An acceptor in a spherical valence band in an exchange field

The Luttinger parameters are γ₁ = 1 and γ₂ = γ₃ = 0.3. With spin-3/2 matrices J, in effective atomic units, H = 0.875p² − 0.3(p·J)² − 0.2J_z − 1/r. Enclose E, the lowest level with F_z = L_z + J_z = 5/2 and odd parity, in the 3D continuum.

Bounds are rounded outwards (lower ones down, upper ones up). Gaps and percentages come from the printed numbers.

The bands' inverse masses are 0.4 and 1.6. At p = 0 the states J_z = 3/2, 1/2, −1/2, −3/2 have energies −0.3, −0.1, 0.1 and 0.3, so the lowest edge is E₀ = −0.3. The kinetic energy is ½p·Gp for a 12×12 matrix G, whose symmetric choice has eigenvalues −0.2 (×4), 1.3 (×6) and 2.5 (×2). The momenta commute, so 0.6iε_abc J_c can be added to G_ab for free, which makes them 0.4 (×10) and 4 (×2).

The kinetic energy is at least 0.2p², and the sector's lowest Coulomb level has n = 2, so E ≥ −1/(2·0.4·2²) − 0.3 ≥ −0.6125. From above, the trial function r e^(−λr) with nℓ, m, spin = 2p, 1, 3/2 has ⟨H⟩ = 0.56λ² − 0.5λ − 0.3, and λ = 0.45 gives E ≤ −0.4116.

To prove E ≥ ε, show that H − ε has no negative eigenvalue. For a share t of the kinetic energy, write H − ε = [t(p² + λ²)/2 − 1/r] + W. The bracket is diagonal in the Sturmians, which are Coulomb functions with the common exponent λ and ⟨1/r⟩ = 1. Its entries are tλn − 1, with n = radial nodes + ℓ + 1, so only the first few are negative. W is a sum of squares ‖Xψ‖². Projecting each Xψ on a few Sturmians can only lower it, and leaves a finite matrix (Bazley–Fox).

Take t = 0.39, λ = 0.99 and ε = −0.4912, so that W = ½p·(G − 0.39)p + diag(0.0000805, 0.2000805, 0.4000805, 0.6000805). Drop the last term, which is positive. Let c₁ to c₆ be ψ's coefficients on (nℓ, m, spin) = (2p, 1, 3/2), (3p, 1, 3/2), (4p, 1, 3/2), (4f, 3, −1/2), (4f, 2, 1/2), (4f, 1, 3/2). The bracket is nonnegative on all others, and on these it gives
  −0.2278c₁² + 0.1583c₂² + 0.5444c₃² + 0.5444c₄² + 0.5444c₅² + 0.5444c₆².
Projected on n ≤ 3, the term in p·(G − t)p adds
  0.6028(c₁ + 0.002737c₂ − 0.3145c₃ + 0.8534c₄ − 0.6968c₅ + 0.3816c₆)²
  + 0.004945(c₂ + (√10/5)c₃ − (12√3/73)c₄ + (12√2/73)c₅ − 0.1273c₆)²
  + 0.002475(c₃)²
  + 0.01353(c₄ − (20√6/133)c₅ + (12√5/133)c₆)²
  + 0.009658(c₅ − 0.1266c₆)²
  + 0.007940(c₆)².
The sum has the diagonal 0.375, 0.163, 0.608, 0.997, 0.849, 0.641. Eliminating c₆ down to c₁ gives the pivots 0.641, 0.808, 0.814, 0.573, 0.163, 0.0076. With no negative pivots, E ≥ −0.4912.

Now every square is projected on n ≤ N + 1 and ℓ ≤ max ℓ + 1. The upper bound is Rayleigh–Ritz's on n ≤ N, with its own λ, and both are checked in interval arithmetic.
N | max ℓ | functions | λ | t | lower | upper | gap/binding | seconds, given λ
2 | 1 | 1 | 1 | 0.37 | −0.496 | −0.411 | 0.59 | 0.1
3 | 2 | 2 | 0.9 | 0.38 | −0.456 | −0.411 | 0.31 | 0.2
4 | 3 | 6 | 0.85 | 0.39 | −0.4463 | −0.4393 | 0.049 | 0.2
6 | 5 | 18 | 0.85 | 0.39 | −0.44377 | −0.44313 | 0.0045 | 0.2
8 | 6 | 34 | 0.85 | 0.39 | −0.443534 | −0.443406 | 8.9e-4 | 0.2
11 | 7 | 74 | 0.85 | 0.39 | −0.443472 | −0.4434466 | 1.8e-4 | 0.2
15 | 8 | 122 | 0.85 | 0.39 | −0.4434566 | −0.44345106 | 3.9e-5 | 0.3
21 | 9 | 242 | 0.85 | 0.39 | −0.4434528 | −0.44345163 | 8.2e-6 | 0.5
29 | 11 | 442 | 0.85 | 0.39 | −0.44345191 | −0.443451671 | 1.7e-6 | 1
37 | 13 | 698 | 2.5 | 0.045 | −0.4434516764 | −0.4434516733 | 2.2e-8 | 4
λ and t are only roughly tuned in each row, so a row can do worse than an earlier bound. The binding energy obeys 0.1434516733 ≤ E₀ − E ≤ 0.1434516764, and relative gaps use its lower end. The earlier lower bounds fall short of the best upper one by 118% (heaviest mass) and 33% (the worked projection).

Keeping only the lowest angular momenta, at N = 15 and the same λ, with t searched afresh:
max ℓ | its weight in ψ at N = 37 (uncertified) | lower | upper
1 | 0.8676 | −0.507 | −0.411
3 | 0.1305 | −0.44408 | −0.44254
5 | 0.0019 | −0.4434599 | −0.4434453

The best Ritz function's moments (uncertified), with the first trial's in brackets, are ⟨1/r⟩ ≈ 0.321 (0.225), ⟨r⟩ ≈ 4.05 (5.56), ⟨p²⟩ ≈ 0.511 (0.203), ⟨J_z⟩ ≈ 1.41 (1.50) and ⟨J_z²⟩ ≈ 2.12 (2.25).

Varying the coefficient of −J_z:
coefficient of −J_z | E₀ | binding at least | at most
0 | 0 | 0.18292 | 0.18293
0.1 | −0.15 | 0.15565 | 0.15566
0.2 | −0.3 | 0.14345 | 0.14346
0.4 | −0.6 | 0.13284 | 0.13286
0.8 | −1.2 | 0.12574 | 0.12576

The sector's lowest level of H + gJ_z is concave in g, and its slope is the mean ⟨J_z⟩. So the chords between lower bounds at ±g and E ≤ −0.4434516733 enclose that mean.
g | lower at g | lower at −g | mean ≥ | ≤
0.06 | −0.3597439006 | −0.5290874283 | 1.395 | 1.428
0.006 | −0.4349778965 | −0.4519442360 | 1.4122 | 1.4155
0.0006 | −0.4426034378 | −0.4443001030 | 1.41372 | 1.41405